Error bounds on the quadrupole moment Θ_xx of HOS

HOS lies in the yz plane, with z pointing from O to S and H on the +y side. It has O–H = 0.97 Å, O–S = 1.66 Å and ∠HOS = 108°. Ĥ is the Coulomb Hamiltonian of 13 electrons (12 more are frozen) in 9 orbitals: 6a′² 7a′² 8a′² 2a″² 9a′² 10a′² 3a″¹ of Hartree–Fock (ROHF) in cc-pVDZ, and the 2 virtual combinations closest to the STO-3G space. Its rounded integrals define a finite-basis problem, not the continuum one. Energies are in mEh, with totals counted from E(ROHF) = −472.924 Eh. The spin-averaged Fock levels are 6a′ −1391 (74% on O), 7a′ −905 (70% on S), 8a′ −689 (64% on O), 2a″ −568 (90% on O), 9a′ −567 (59% on O), 10a′ −374 (91% on S), 3a″ −189 (91% on S), 11a′ 311 (63% on S) and 12a′ 543 (60% on H). Percentages are uncertified weights of orbitals on atoms and, below, of vectors in excitations i → a of the ROHF determinant (only the largest are listed).

ψ is the lowest of 910 ²A″ states (in Cs), and A is the quadrupole moment Θ_xx, ½Σq(3x² − r²) over all charges q, about the centre of nuclear charge (in ea₀²). Operators are projected on these states. Atomic orbitals are the valence STO-3G functions, projected on the active orbitals and Löwdin-orthogonalized. Enclose ⟨A⟩ in ψ from the means E, a and standard deviations σ, Δ of Ĥ, A in trial states φ: configuration interaction truncated by excitation rank. A sharp floor under the second level may be used. Bounds are rounded outwards. Widths are taken from the printed bounds; other table entries, intermediate steps and diagnostics use unrounded values.

As an exception, ratios quoted in the text come from the printed numbers. Bounds on sin θ and the margin after ± are rounded up, and the worst-case cos θ down.

The one-electron matrix of A has the rounded eigenvalues −1.27, −0.21, 0.93, 1.18, 1.64, 2.28, 2.31, 3.45, 5.3, and the nuclei and frozen electrons add −20.49. Filling the unrounded ones from either end with 7 up spins and 6 down spins gives A₋ = −9.1 ≤ A ≤ A₊ = 12.8. Shell by shell, ROHF gives −20.488 (nuclei and frozen electrons) + 2×1.698 (6a′) + 2×1.431 (7a′) + 2×2.445 (8a′) + 2×0.788 (2a″) + 2×2.375 (9a′) + 2×1.906 (10a′) − 0.881 (3a″) ≈ −0.09. The determinant's Δ² = 2×1.33² (7a′ → 11a′) + 2×1.07² (8a′ → 12a′) + 0.896² (2a″ → 3a″) + 2×0.434² (6a′ → 12a′) + 2×0.359² (10a′ → 12a′) + 2×0.242² (7a′ → 12a′) + … ≈ 2.74², and its σ² = 322² is 12% 8a′² → 12a′², 11% 9a′² → 11a′² and 6.6% 2a″ 9a′ → 3a″ 11a′. The second ²A″ level (85% 2a″ → 3a″), rounded down, is β = 157. A verified Cholesky factorization of Ĥ − β plus a rank-one term proves that only ψ lies below it (this step needs the whole matrix, and is not timed below).

Write ψ = φ cos θ + χ sin θ, with χ ⊥ φ. Any admixture of levels above β adds to the spread of φ's energy, so (Temple, Eckart) tan θ ≤ σ/(β − E), which for CISD is 77.67/(157 + 58.3): at worst, sin θ = 0.3394 and cos θ = 0.9406. If B ⪰ 0 has mean b in φ, Cauchy–Schwarz gives ⟨B⟩ ≥ ⟨ψ|B|φ⟩²/b ≥ (b cos θ − Δ sin θ)²/b for a positive bracket (Weinhold). Here a = −0.25 and Δ = 2.683. For B = A + 9.1 the bracket is 8.85×0.9406 − 2.683×0.3394 = 7.41, so ⟨A⟩ ≥ −9.1 + 7.41²/8.85 ≈ −2.9. For B = 12.8 − A the bracket is 13.05×0.9406 − 2.683×0.3394 = 11.36, so ⟨A⟩ ≤ 12.8 − 11.36²/13.05 ≈ 3. Without Δ, the bound a ± (A₊ − A₋) sin θ = −0.25 ± 7.44 is 2.6 times as wide.

The same steps for each trial state, with the milliseconds taken to find it, give:
φ | dimension | ms | E | σ | a | Δ | sin θ ≤ | lower | upper
ROHF | 1 | <0.1 | 0.0 | 322 | −0.09 | 2.74 | 0.899 | −8.9 | 12.1
CIS | 22 | 0.3 | −0.6 | 321 | −0.08 | 2.74 | 0.898 | −8.9 | 12.0
CISD | 160 | 1 | −58.3 | 77.7 | −0.25 | 2.68 | 0.340 | −2.9 | 2.9
CISDT | 490 | 13 | −59.4 | 59.8 | −0.25 | 2.67 | 0.267 | −2.2 | 2.1
CISDTQ | 815 | 53 | −60.5 | 12.0 | −0.26 | 2.67 | 0.0550 | −0.59 | 0.07

Every interval contains the ROHF value, −0.086, so the direction of the correlation shift is not decided. The sign of ⟨A⟩ is left open. The width at CISDTQ is 3.7 times 0.177, the distance from ROHF's −0.086 to the uncertified true −0.263.

Diagonalization (uncertified) gives E₀ = −60.54 and ⟨A⟩ = −0.263, and locates the slack. For some of the trial states, the table compares the bound on sin θ that an exact E₀ would allow with the true value, and then shows what the error χ is made of and how much it changes ⟨A⟩:
φ | E − E₀ | Eckart's √((E − E₀)/(β − E₀)) | true sin θ | χ | unsigned cosine of χ and (A − a)φ | linear term, sin 2θ ⟨χ, Aφ⟩ | ⟨A⟩ − a
CISD | 2.2 | 0.11 | 0.034 | 50% triples | 0.059 | −0.011 | −0.010
CISDT | 1.1 | 0.073 | 0.021 | 86% quadruples | 0.075 | −0.0084 | −0.0079
CISDTQ | 0.039 | 0.014 | 0.0034 | 95% 5-fold excitations | 0.0041 | −7.4×10⁻⁵ | −6.7×10⁻⁵

At CISDT, the bound on sin θ is 13 times the truth: it allows for an error only 218 above E₀, while the root-mean-square excitation is 2870. For CISDT, (A − a)φ is 95% singles and χ mainly quadruples, and taking the two as parallel overstates the linear term 13-fold.

With CISDTQ's sin θ ≤ 0.0550, other observables are bounded too:
observable | range | ROHF | a | Δ | lower | upper
valence population of H, the number of electrons in its atomic orbital | [0, 2] | 0.73 | 0.74 | 0.622 | 0.67 | 0.82
dipole moment μ_y, Σqy over all charges q, about the centre of nuclear charge (in D) | [−14.4, 11.5] | 1.7 | 1.63 | 2.88 | 1.26 | 1.98

Varying ∠HOS, with new orbitals, CISDTQ gives:
∠HOS | β − E | σ | sin θ ≤ | range | a | Δ | lower | upper
90° | 217 | 13.3 | 0.0612 | [−8.2, 11.6] | 0.11 | 2.32 | −0.21 | 0.44
108° | 218 | 12.0 | 0.0550 | [−9.1, 12.8] | −0.26 | 2.67 | −0.59 | 0.07
120° | 215 | 11.6 | 0.0539 | [−9.7, 13.6] | −0.53 | 2.95 | −0.87 | −0.16
140° | 208 | 10.9 | 0.0526 | [−10.5, 14.7] | −0.97 | 3.35 | −1.35 | −0.57
160° | 202 | 9.49 | 0.0470 | [−10.9, 15.6] | −1.37 | 3.59 | −1.73 | −0.99